A lower bound from overlapping impurity models for a C₉H₇ cation with one triangle and one hexagon in the Hubbard model

The neutral parent is C₉H₇, with the SMILES [CH]1C=C1c1ccccc1. Its nine carbons, numbered in that order, have one π orbital each, and the 10 bonds are 1–2–…–9, 1–3 and 4–9. The Hamiltonian is H = −t Σ hᵢⱼ + U Σ nᵢ↑nᵢ↓, where hᵢⱼ = Σσ (c†ᵢσ cⱼσ + h.c.) hops along a bond. Here t = 1 and U = 4, so energies are in units of t.

We bound E₀, the lowest energy of this finite lattice model with eight π electrons, by writing H as small impurity models plus free electrons.

Bounds are rounded outwards (lower ones down, upper ones up). Gaps and their percentages come from the printed numbers.

The Hückel levels are −2.348, −1.845, −1 (twice), 0.593, 1 (twice), 1.447 and 2.154, so eight free electrons close a shell below a gap of 1.593. The best determinant found, which breaks spin symmetry with |n↑ − n↓| up to 0.76, gives −5.860 and a Lanczos vector of spin 0 over 15,876 determinants gives E₀ ≤ −7.199. The difference, 1.339, serves as the correlation energy.

Let P be the spin-summed density matrix of free electrons at a temperature τ. For τ = 0.7, the best of seven tried for single atoms, the chemical potential is −0.24 and the occupations, each rounded from its full value, are 1.91, 1.82, 1.50 (×2), 0.47, 0.29 (×2), 0.17 and 0.06. In P, atom i is tied to just one other orbital, its bath fᵢ ∝ Σ Pᵢⱼcⱼ over j ≠ i. Since 4n↑n↓ = 2(n − 1)² + 2(n − 1), we take from H, for each atom, the two-orbital piece 2(nᵢ − 1)² − vΣσ(c†ᵢσfᵢσ + h.c.) + a(nᵢ − 1) + b(Σσ f†ᵢσfᵢσ − 1), with fᵢ normalized. What remains has no interaction, and the lowest energies of all the parts add up to a lower bound, although the fᵢ overlap. A piece's lowest energy is taken over all electron numbers. Below, fᵢ is row i of 100P, rounded and without its smallest entries, for the first of the equivalent atoms; v, a and b are tuned; and the slack is the piece's mean in the symmetry-averaged trial state less its bound.

atoms | fᵢ ∝ | v | a | b | energy ≥ | slack
1, 2 | 52c₂ + 48c₃ − 5c₅ − 5c₉ | 0.65 | 1.18 | 0.11 | −0.7311 | 0.096
3 | 48c₁ + 48c₂ + 40c₄ + 3c₅ − 3c₆ − 3c₈ + 3c₉ | 0.64 | 0.95 | 0.01 | −0.6929 | 0.156
4 | 46c₅ + 46c₉ + 40c₃ − 10c₇ | 0.65 | 0.84 | 0.42 | −0.6534 | 0.142
5, 9 | 50c₆ + 46c₄ − 10c₈ − 5c₁ − 5c₂ + 3c₃ + 3c₇ | 0.54 | 0.91 | 0.31 | −0.4960 | 0.104
6, 8 | 50c₅ + 50c₇ − 10c₉ − 3c₃ | 0.64 | 0.96 | 0.4 | −0.6478 | 0.101
7 | 50c₆ + 50c₈ − 10c₄ + 3c₅ + 3c₉ | 0.58 | 0.91 | 0.35 | −0.5546 | 0.109

The 9 pieces add up to at least −5.6507. H's one-body matrix less theirs has eigenvalues e = −2.087, −1.570, −1.198, −1.195, −1.189, −1.188, −1.187, −1.037 and −0.569, and the remainder is Σ e(n − 1) over those orbitals, plus (U/2)(8 − 9) = −2. With 8 electrons Σ e(n − 1) is at least −0.880, so E₀ ≥ −2 − 0.88 − 5.6507 = −8.5307. The 9 pieces' slacks add up to 1.009, which is 76% of the 1.3317 between this and the upper bound. The pieces take so much hopping that the gap at the Fermi level shrinks from 1.593 to 0.006 in the remainder.

With P unrounded, τ sets how far the baths reach. A piece can also be a bond with its baths (orthogonalized to it and each other), any one-body terms and tuned shares of U. Each bound is found and verified in about 0.1 s for atoms and 0.6 s for bonds, and gaps are shares of the correlation energy.

τ | neighbours' share of Σ Pᵢⱼ², i ≠ j | E₀ ≥ from 9 atoms | gap | E₀ ≥ from 10 bonds | gap
0.1 | 90% | −8.610 | 105% | −7.823 | 47%
0.2 | 90% | −8.593 | 104% | −7.820 | 46%
0.3 | 92% | −8.561 | 102% | −7.802 | 45%
0.5 | 96% | −8.500 | 97% | −7.719 | 39%
0.7 | 98% | −8.485 | 96% | −7.649 | 34%
1 | 99% | −8.501 | 97% | −7.596 | 30%
2 | 99.9% | −8.589 | 104% | −7.713 | 38%

At τ = 1, the 11 connected triples with their baths (up to six orbitals, 23 s) give E₀ ≥ −7.327, a gap of 9.6%. Without baths, the bounds and gaps are −12.386 (387%) for atoms, −10.411 (240%) for bonds, −8.447 (93%) for triples and −7.756 (42%) for connected sets of four. At best, −7.327 ≤ E₀ ≤ −7.199. At other U, the best of those temperatures give:

U | best determinant | E₀ ≤ | τ | E₀ ≥ from atoms | gap | τ | E₀ ≥ from bonds | gap
0.5 | −11.4766 | −11.5099 | 0.1 | −11.5413 | 94% | 0.1 | −11.5208 | 33%
1 | −10.567 | −10.700 | 0.1 | −10.824 | 93% | 0.1 | −10.744 | 33%
2 | −8.752 | −9.279 | 0.2 | −9.740 | 87% | 0.7 | −9.434 | 29%
8 | −3.653 | −5.161 | 2 | −7.281 | 141% | 2 | −6.043 | 58%